Self-gravitating matter in 3D: 18 fermions (10 up, 8 down)

In the 3D continuum, with ħ = G = m = 1, 18 fermions (10 up, 8 down) have H = Σ pᵢ²/2 − Σ 1/rᵢⱼ, with 153 pairs. Bound the lowest energy E at zero total momentum.

Final and intermediate bounds are rounded outwards (lower ones down, upper ones up). Gaps come from the printed bounds.

1. Pairs. Since Σ pᵢ² = Σ (pᵢ − pⱼ)²/18, H is 1/9 of a sum over pairs of −∇² − 9/r, whose lowest even and odd levels are −81/4 and −81/16. Ignoring the Pauli principle, E ≥ −17·(81/4) = −1377/4 ≥ −344.3.
The swaps of internal states sum to at least the total content (column − row) of the Young diagram with rows 10, 8, which is 45 + 20 = 65. So on average at least 109 pairs are odd in space, and E ≥ −(1/9)(44·(81/4) + 109·(81/16)) = −2565/16 ≥ −160.4.

2. Each particle as a nucleus. Following Lévy-Leblond, H = Σᵢ Σⱼ (pⱼ²/34 − 1/(2rᵢⱼ)) over j ≠ i. For each i the other 17 are independent fermions with levels −17/(8n²), where n = 1, 2, 3, … has 1, 4, 9, … orbitals.
For 18 choices of i they fill the shells as 2, 8, 7, and Σ 1/n² = 2 + 8/4 + 7/9 = 43/9.
So E ≥ −(17/8)·(18·(43/9)) = −731/4 ≥ −182.8.

3. A determinant. Fill the unit oscillator's orbitals, labelled by Cartesian quanta: (0,0,0) (1,0,0) (0,1,0) (0,0,1) (2,0,0) (1,1,0) (1,0,1) (0,2,0) (0,1,1) (0,0,2) for spin up; (0,0,0) (1,0,0) (0,1,0) (0,0,1) (2,0,0) (1,1,0) (1,0,1) (0,2,0) for spin down. The pair distribution follows from the form factors ⟨a|e^(ik·r)|b⟩, quoted without e^(−x/2), where x = k²/2. Each mode contributes the Laguerre polynomial Lₙ(y) on the diagonal, and the squared modulus (m!/n!)y^(n−m)[Lₘ^(n−m)(y)]² between m < n quanta, with y half the square of that component of k.
Averaged over directions, the square of the diagonal form factors' sum is 324 − 312x + 1586x²/15 − 514x³/35 + 907x⁴/1260.
Exchange removes the sum of all squared moduli, 10 + 5x² − x³ + x⁴/4 (spin up) and 8 + 49x²/15 − 18x³/35 + 43x⁴/315 (spin down).
Halving the rest, Σ⟨e^(ik·rᵢⱼ)⟩ = (153 − 156x + 731x²/15 − 461x³/70 + x⁴/6)e^(−x). By Fourier transformation, xʲe^(−x) adds to ⟨rˢ⟩ the Gaussian's value times (−s/2)(1 − s/2)…(j − 1 − s/2).
In Σ⟨1/rᵢⱼ⟩ the powers of x count as 1, 1/2, 3/4, 15/8, … times √(2/π), which gives (153 − 78 + 36.55 − 1383/112 + 35/32)·√(2/π) ≥ 80.024.
No particle can lose a quantum, so the centre of mass is in its ground state, and the relative motion has the oscillator energy 26 + 51/2 = 103/2, half of it kinetic.
The best dilation gives E ≤ −80.024²/103 ≤ −62.1. Jensen's inequality with Σ⟨rᵢⱼ²⟩ = 927 would have given only −153³/(927·103) ≤ −37.5.

Result: −160.4 ≤ E ≤ −62.1. Relative to the trial state's total binding, 62.1, the gaps are 454% (pairs), 158% (even and odd pairs) and 194% (Lévy-Leblond). As bosons in one Gaussian, the 18 would reach −(153·√(2/π))²/51 ≤ −292.2, so the Pauli principle costs at least 131.8.

Second case. With ħ = G = m = 1, 18 fermions (9 up, 9 down) have H = Σ pᵢ²/2 − Σ 1/rᵢⱼ, with 153 pairs.

1. Pairs. Since Σ pᵢ² = Σ (pᵢ − pⱼ)²/18, H is 1/9 of a sum over pairs of −∇² − 9/r, whose lowest even and odd levels are −81/4 and −81/16. Ignoring the Pauli principle, E ≥ −17·(81/4) = −1377/4 ≥ −344.3.
The swaps of internal states sum to at least the total content (column − row) of the Young diagram with rows 9, 9, which is 36 + 27 = 63. So on average at least 108 pairs are odd in space, and E ≥ −(1/9)(45·(81/4) + 108·(81/16)) = −162.

2. Each particle as a nucleus. As in the last case.

3. A determinant. Fill the unit oscillator's orbitals, labelled by Cartesian quanta: (0,0,0) (1,0,0) (0,1,0) (0,0,1) (2,0,0) (1,1,0) (1,0,1) (0,2,0) (0,0,2) for both spins.
Averaged over directions, the square of the diagonal form factors' sum is 324 − 312x + 320x²/3 − 1588x³/105 + 27x⁴/35.
Exchange removes the sum of all squared moduli, 9 + 59x²/15 − 5x³/7 + 27x⁴/140 (each spin).
Halving the rest, Σ⟨e^(ik·rᵢⱼ)⟩ = (153 − 156x + 49.4x² − 719x³/105 + 27x⁴/140)e^(−x).
In Σ⟨1/rᵢⱼ⟩ the powers of x count as 1, 1/2, 3/4, 15/8, … times √(2/π), which gives (153 − 78 + 37.05 − 719/56 + 81/64)·√(2/π) ≥ 80.168.
No particle can lose a quantum, so the centre of mass is in its ground state, and the relative motion has the oscillator energy 26 + 51/2 = 103/2, half of it kinetic.
The best dilation gives E ≤ −80.168²/103 ≤ −62.3. Jensen's inequality with Σ⟨rᵢⱼ²⟩ = 927 would have given only −153³/(927·103) ≤ −37.5.

Result: −162 ≤ E ≤ −62.3. Relative to the trial state's total binding, 62.3, the gaps are 453% (pairs), 160% (even and odd pairs) and 193% (Lévy-Leblond). As bosons in one Gaussian, the 18 would reach −(153·√(2/π))²/51 ≤ −292.2, so the Pauli principle costs at least 130.2.

Third case. With ħ = G = m = 1, 18 fermions with 6, 6 and 6 in three internal states have H = Σ pᵢ²/2 − Σ 1/rᵢⱼ, with 153 pairs.

1. Pairs. Since Σ pᵢ² = Σ (pᵢ − pⱼ)²/18, H is 1/9 of a sum over pairs of −∇² − 9/r, whose lowest even and odd levels are −81/4 and −81/16. Ignoring the Pauli principle, E ≥ −17·(81/4) = −1377/4 ≥ −344.3.
The swaps of internal states sum to at least the total content (column − row) of the Young diagram with rows 6, 6, 6, which is 15 + 9 + 3 = 27. So on average at least 90 pairs are odd in space, and E ≥ −(1/9)(63·(81/4) + 90·(81/16)) = −1539/8 ≥ −192.4.

2. Each particle as a nucleus. Following Lévy-Leblond, H = Σᵢ Σⱼ (pⱼ²/34 − 1/(2rᵢⱼ)) over j ≠ i. For each i the other 17 are independent fermions with levels −17/(8n²), where n = 1, 2, 3, … has 1, 4, 9, … orbitals.
For 18 choices of i they fill the shells as 3, 12, 2, and Σ 1/n² = 3 + 12/4 + 2/9 = 56/9.
So E ≥ −(17/8)·(18·(56/9)) = −238.

3. A determinant. Fill the unit oscillator's orbitals, labelled by Cartesian quanta: (0,0,0) (1,0,0) (0,1,0) (0,0,1) (2,0,0) (0,2,0) for three internal states.
Averaged over directions, the square of the diagonal form factors' sum is 324 − 252x + 73.8x² − 342x³/35 + 19x⁴/35.
Exchange removes the sum of all squared moduli, 6 + 1.8x² − 6x³/35 + 19x⁴/315 (each of three internal states).
Halving the rest, Σ⟨e^(ik·rᵢⱼ)⟩ = (153 − 126x + 34.2x² − 162x³/35 + 19x⁴/105)e^(−x).
In Σ⟨1/rᵢⱼ⟩ the powers of x count as 1, 1/2, 3/4, 15/8, … times √(2/π), which gives (153 − 63 + 25.65 − 243/28 + 19/16)·√(2/π) ≥ 86.298.
No particle can lose a quantum, so the centre of mass is in its ground state, and the relative motion has the oscillator energy 21 + 51/2 = 93/2, half of it kinetic.
The best dilation gives E ≤ −86.298²/93 ≤ −80.0. Jensen's inequality with Σ⟨rᵢⱼ²⟩ = 837 would have given only −153³/(837·93) ≤ −46.0.

Result: −192.4 ≤ E ≤ −80.0. Relative to the trial state's total binding, 80.0, the gaps are 330% (pairs), 140.5% (even and odd pairs) and 197.5% (Lévy-Leblond). As bosons in one Gaussian, the 18 would reach −(153·√(2/π))²/51 ≤ −292.2, so the Pauli principle costs at least 99.8.